Rotational levels of ²⁰⁹Bi³¹P up to J = 80

For the ¹Σ⁺ state of ²⁰⁹Bi³¹P, let ρ = r/(2.318 Å) > 0 be the scaled bond length and z = 1 − 1/ρ. At rotational quantum number J, in cm⁻¹,

H_J = 0.1163(−d²/dρ² + J(J + 1)/ρ²) + V, V = 420400z² − 552000z³ − 1052000z⁴ + 1136000z⁵ + 42000000z⁶.

The constant B = 0.1163 belongs to the reduced mass 26.976 u. V was fitted to CCSD(T)/def2-TZVPP energies from 2.06 to 2.60 Å (rms error 3 cm⁻¹ about its unrounded minimum) and made to keep a single well outside that range; the rounded numbers define H_J.

Bound the lowest eigenvalue E(J) for J ≤ 80, and the rotational constant B₀ = 0.1163⟨1/ρ²⟩ of the J = 0 state. All claims are about this model, not about experiment.

Bounds, including the coefficients of linear ones, the range of B₀'s percentage change and any figure marked "at least", are rounded outwards (lower ones down, upper ones up). Gaps and percentages come from the printed numbers.

By Sturm's theorem V ≥ 336800z² for all z < 1. The right side is Kratzer's potential, 336800/ρ² − 673600/ρ + 336800. Its 1/ρ² term joins the centrifugal one, leaving a Coulomb problem at any J. With g = 336800/0.1163 = 2895958.73 and n = ½ + √(g + (J + ½)²),

E(J) ≥ 336800·(1 − g/n²).

At J = 0, n = 1702.251738 and E ≥ 197.8; at J = 80, n = 1704.154595 and E ≥ 949.1. The curve 339000(z − 0.0006)² − 1, also under V and with its own g = 2914875.32, gives a lower bound β on the next level when n is raised by 1.

Trial functions ρ^p exp(−bρ) have rational moments. For J = 0 take p = 1897 and b = 1895, so that (3794 − k)⟨zᵏ⁺¹⟩ = (4 − 2k)⟨zᵏ⟩ + k⟨zᵏ⁻¹⟩ and ⟨z⟩ = 0.00105, ⟨z²⟩ = 0.0002641995, ⟨z³⟩ = 5.561×10⁻⁷, ⟨z⁴⟩ = 2.088×10⁻⁷, ⟨z⁵⟩ = 3.67×10⁻¹⁰ and ⟨z⁶⟩ = 2.75×10⁻¹⁰. The kinetic energy is 0.1163·1895²/3793 = 110.1071 and ⟨V⟩ = 111.0695 − 0.3069 − 0.2196 + 0.0004 + 0.0115. The sum ε, rounded up below, is an upper bound, and with the variance σ² Temple's lower bound is ε − σ²/(β − ε).

J | Kratzer's bound | p | b | ε | σ² | β | Temple's bound
0 | 197.8 | 1897 | 1895 | 220.662 | 33.1 | 593.2 | 220.573
20 | 246.6 | 1896.2 | 1894 | 269.413 | 33.2 | 641.8 | 269.323
40 | 388.3 | 1895.85 | 1893 | 410.959 | 33.2 | 783.1 | 410.869
60 | 622.6 | 1893.9 | 1890 | 645.110 | 33.5 | 1016.7 | 645.019
80 | 949.1 | 1892.4 | 1887 | 971.552 | 33.7 | 1342.2 | 971.460

At J = 80 the gap between the bounds, relative to the rotational energy 750.9, is 3.0% with Kratzer's curve (200 ms) and 0.012% with Temple's (60 ms, given β). Mixing in the powers ρ^(p−2) to ρ^(p+2) gives [971.525745, 971.525771], or 3.5×10⁻⁶% (3 ms, given β, p and b), and with ρ^(p−4) to ρ^(p+4) the gap is 1.3×10⁻⁷% (6 ms). Those nine functions give 220.636780 ≤ E(0) ≤ 220.636781, 269.387793 ≤ E(20) ≤ 269.387794, 410.933225 ≤ E(40) ≤ 410.933226, 645.083773 ≤ E(60) ≤ 645.083774 and 971.525766 ≤ E(80) ≤ 971.525767.

H_J is linear in λ = J(J + 1), so E is a minimum of linear functions and concave in λ. It lies above the chord from λ = 0 to 6480, and below the line given by the J = 0 trial function, whose ⟨1/ρ²⟩ is 3790²/(3794·3793). For all 81 values of J at once,

220.636 + 0.115877λ ≤ E(J) ≤ 220.662 + 0.116086λ.

At J = 40 (λ = 1640) this reads 410.67428 ≤ E ≤ 411.04304. The chord loses 0.26 there, against 23 for Kratzer's curve.

B₀ is the slope at λ = 0, so it lies between the slopes of the chords on either side. The operator is just as well defined for the unphysical λ = ±¼. Thirteen functions give E ≥ 220.6077588613 at λ = −¼, E ≤ 220.6367807162 at 0 and E ≥ 220.6658025668 at ¼, so 0.116087402 ≤ B₀ ≤ 0.116087420. Zero-point motion thus changes the rotational constant of ²⁰⁹Bi³¹P by −0.1829% to −0.1827%. Dunham's first-order estimate, with ω = 2√(0.1163·420400) and a₁ = −552000/420400 − 2, is B + 3B²(1 + a₁)/ω = 0.116087768, too high by at least 3.4×10⁻⁷.

Concavity also makes the rigid rotor E(0) + B₀λ an upper bound. Its certified excess, beside the usual centrifugal estimate (0.1163²/420400)λ², is:

J | excess | estimate
20 | [0.0056948, 0.0057044] | 0.0056754
40 | [0.086893, 0.086925] | 0.086534
60 | [0.432897, 0.432966] | 0.43098
80 | [1.35737, 1.35750] | 1.35097

At J = 80 the estimate is too low by at least 0.0063.

Gaps and ratios use the printed bounds unless stated. Intermediate decimals and uncertified values are each rounded from full precision.